Choosing moments to bound the energy of a seven-site cluster with 16 bonds in the extended Hubbard model

The seven sites have one orbital each, and the 16 bonds are 1–2–…–7, 1–4, 1–6, 1–7, 2–4, 2–6, 2–7, 3–7, 4–6, 4–7 and 5–7. The Hamiltonian is H = −t Σ hᵢⱼ + U Σ nᵢ↑nᵢ↓ + V Σ (nᵢ − 1)(nⱼ − 1), where hᵢⱼ = Σσ (c†ᵢσ cⱼσ + h.c.) hops along a bond. Here t = −1, U = 4 and V = 2 on the bonds, so energies are in units of |t|.

E₀ is the lowest energy of this finite lattice model with six electrons. Which of 10 families of constraints raise a lower bound on it most cheaply?

Bounds are rounded outwards (lower ones down, upper ones up). Unless stated otherwise, gaps and percentages come from the printed numbers.

The one-electron levels are −2, −1.618, −1 (twice), 0.209, 0.618 and 4.791, so six free electrons leave an open shell, with two in the two orbitals at −1, at a total of −9.24. With the interaction, the best determinant found, which breaks spin symmetry with |n↑ − n↓| up to 0.72, gives E₀ ≤ −8.0516, and a Lanczos vector of spin 0 over 1225 determinants gives E₀ ≤ −8.3050. Their difference, 0.2534, serves as the correlation energy.

A ground state makes the matrix ⟨A†B⟩ positive semidefinite for A, B in any list of operators, and has ⟨A†(Σnᵢ − 6)⟩ = 0, so the least ⟨H⟩ under these conditions is a lower bound. The first list has 1, cᵢσ, nᵢ, nᵢ↑nᵢ↓, cᵢ↑cᵢ↓, the spins Sᵢ and their adjoints. Averaging over spin rotations and the four permutations of the sites that preserve H leaves 75 unknown moments, and the bound is −10.4651. No state has the optimal moments found. They make site 2 empty, single and double with probabilities p₀ = 0.074, p₁ = 0.926 and p₂ = 0.000, for which Cauchy–Schwarz limits √(⟨h₁₂⟩² + ⟨h₂₃⟩² + ⟨h₂₄⟩² + ⟨h₂₆⟩² + ⟨h₂₇⟩²) to √(8p₁)(√p₀ + √p₂) = 0.74, yet they have √(0.097² + 0.707² + 0.188² + 1.425² + 0.188²) = 1.62.

At site 3 the equations of motion are
  [c₃↑, H] = c₂↑ + c₄↑ + c₇↑ + 4n₃↓c₃↑ + φc₃↑,
  [n₃↓c₃↑, H] = 4n₃↓c₃↑ + φn₃↓c₃↑ + (n₃↓c₂↑ − S⁻₃c₂↓ + c†₂↓c₃↑c₃↓) + (n₃↓c₄↑ − S⁻₃c₄↓ + c†₄↓c₃↑c₃↓) + (n₃↓c₇↑ − S⁻₃c₇↓ + c†₇↓c₃↑c₃↓),
where φ = 2(n₂ − 1) + 2(n₄ − 1) + 2(n₇ − 1) is the potential of the other sites.
They suggest some of these 10 candidates, each taken together with adjoints, spin-rotated images and i ↔ j:
- Hubbard operators: nᵢ↓cᵢ↑ on the 7 sites
- bond hops: c†ᵢσ cⱼσ′ on the 16 bonds
- spin-dressed electrons: Sᶻᵢcⱼ↑ + S⁻ᵢcⱼ↓ on the 16 bonds
- charge-dressed electrons: nᵢcⱼ↑ on the 16 bonds
- pair-dressed holes: c†ⱼ↓cᵢ↑cᵢ↓ on the 16 bonds
- spin-3/2 operators: S⁺ᵢcⱼ↓ on the 16 bonds
- spin-dressed Hubbard operators: Sᶻᵢ(nⱼ↓ − ½)cⱼ↑ + S⁻ᵢ(nⱼ↑ − ½)cⱼ↓ on the 16 bonds
- distant pair dressings: c†ₖ↓cᵢ↑cᵢ↓ on the 5 pairs i, k two bonds apart
- distant pairs: cᵢσ cₖσ′ on the 5 pairs i, k two bonds apart
- three-site density matrices: ρ ⪰ 0 on the 30 connected triples

Each round tries every candidate left. The table gives the share of the remaining gap that it closes, and in brackets the moments that it adds. Of those that close at least 2% and a third of the round's largest share, the best per added moment is kept. A row ends when its family is kept. We stop after six rounds. Figures for sets whose bounds aren't printed use unrounded values.

candidate | round 1 | round 2 | round 3 | round 4 | round 5 | round 6
Hubbard operators | 13% (27) | 6% (15) | 38% (30)
bond hops | 81% (173)
spin-dressed electrons | 0% (195) | 14% (137) | 33% (229) | 39% (251)
charge-dressed electrons | 45% (175) | 26% (117)
pair-dressed holes | 9% (173) | 4% (103) | 23% (238) | 28% (260) | 39% (341)
spin-3/2 operators | 0% (186) | 1% (133) | 3% (121) | 11% (121) | 1% (28) | 1% (28)
spin-dressed Hubbard operators | 0% (213) | 0% (201) | 1% (359) | 8% (354) | 10% (449) | 9% (596)
distant pair dressings | 12% (41) | 1% (37) | 5% (120) | 5% (122) | 7% (173) | 13% (142)
distant pairs | 0.4% (28) | <0.1% (17) | 0% (17) | 0.3% (12) | 0.4% (12) | 0.1% (8)
three-site density matrices | 58% (687) | 28% (569) | 24% (509) | 26% (483) | 20% (399) | 21% (306)

round | added | moments | largest block | seconds for the kept set | E₀ ≥ | gap/correlation energy
1 | bond hops | 248 | 20 | 0.1 | −8.7238 | 165%
2 | charge-dressed electrons | 365 | 20 | 0.3 | −8.6150 | 122%
3 | Hubbard operators | 395 | 20 | 0.2 | −8.4982 | 76%
4 | spin-dressed electrons | 646 | 31 | 0.6 | −8.4225 | 46%
5 | pair-dressed holes | 987 | 43 | 1.8 | −8.3769 | 28%
6 | distant pair dressings | 1129 | 48 | 2.1 | −8.3675 | 25%

The Hubbard operators work together with the charge-dressed electrons: they raise the bound by 0.024 in round 2, but by 0.1168 in round 3. Once the bond hops are in, the gain from three-site density matrices falls from 1.252 to 0.118. Leaving one family out of the final set multiplies its gap by 1.33 (bond hops), 4.0 (charge-dressed electrons), 1.77 (Hubbard operators), 2.0 (spin-dressed electrons), 1.75 (pair-dressed holes) and 1.15 (distant pair dressings).

Here are some uncertified moments of the optima found, beside the symmetry-averaged trial state's. Some spin correlations are left out.

moment | round 1 | round 2 | round 6 | trial state
⟨n₁⟩ | 0.445 | 0.414 | 0.299 | 0.251
⟨n₂⟩ | 0.923 | 0.920 | 0.907 | 0.915
⟨n₃⟩ | 0.455 | 0.452 | 0.357 | 0.326
⟨n₄⟩ | 1.399 | 1.421 | 1.587 | 1.633
⟨n₁↑n₁↓⟩ | 0.003 | 0.007 | 0.008 | 0.008
⟨n₂↑n₂↓⟩ | 0.082 | 0.074 | 0.089 | 0.094
⟨n₃↑n₃↓⟩ | 0.007 | 0.013 | 0.012 | 0.011
⟨n₄↑n₄↓⟩ | 0.433 | 0.461 | 0.619 | 0.661
⟨h₁₂⟩ | −0.166 | −0.129 | 0.010 | 0.074
⟨h₁₄⟩ | −0.655 | −0.677 | −0.718 | −0.729
⟨h₂₃⟩ | −0.613 | −0.590 | −0.463 | −0.429
⟨h₂₄⟩ | −0.288 | −0.284 | −0.296 | −0.309
⟨h₂₆⟩ | −1.053 | −1.102 | −1.234 | −1.314
⟨h₃₄⟩ | −0.706 | −0.721 | −0.717 | −0.722
⟨h₄₇⟩ | −0.576 | −0.563 | −0.709 | −0.724
⟨S₁·S₂⟩ | – | – | −0.007 | −0.005
⟨S₁·S₄⟩ | – | – | −0.053 | −0.050
⟨S₂·S₃⟩ | – | – | −0.002 | 0.005
⟨S₂·S₄⟩ | – | – | −0.012 | −0.010
⟨S₂·S₆⟩ | – | – | −0.421 | −0.439
⟨S₃·S₄⟩ | – | – | −0.052 | −0.051

With the multipliers checked in interval arithmetic, the families kept give −8.3675 ≤ E₀ ≤ −8.3050. For other values of V, here is the bracket with the first list and Hubbard operators, and the share of it that one more family closes.

V | 0 | 0.5 | 1 | 4
E₀ ≤ | −6.350 | −6.561 | −6.835 | −16.732
E₀ ≥ | −7.334 | −7.765 | −8.318 | −19.372
bond hops | 27% | 42% | 54% | 80%
spin-dressed electrons | 70% | 47% | 29% | 4%
charge-dressed electrons | 20% | 41% | 58% | 94%
pair-dressed holes | 7% | 11% | 13% | 16%
spin-3/2 operators | 0% | 0% | 0% | 0%
spin-dressed Hubbard operators | 23% | 12% | 6% | 2%
distant pair dressings | 2% | 5% | 6% | 10%
distant pairs | 0% | 0% | 0% | 0%
three-site density matrices | 47% | 58% | 61% | 88%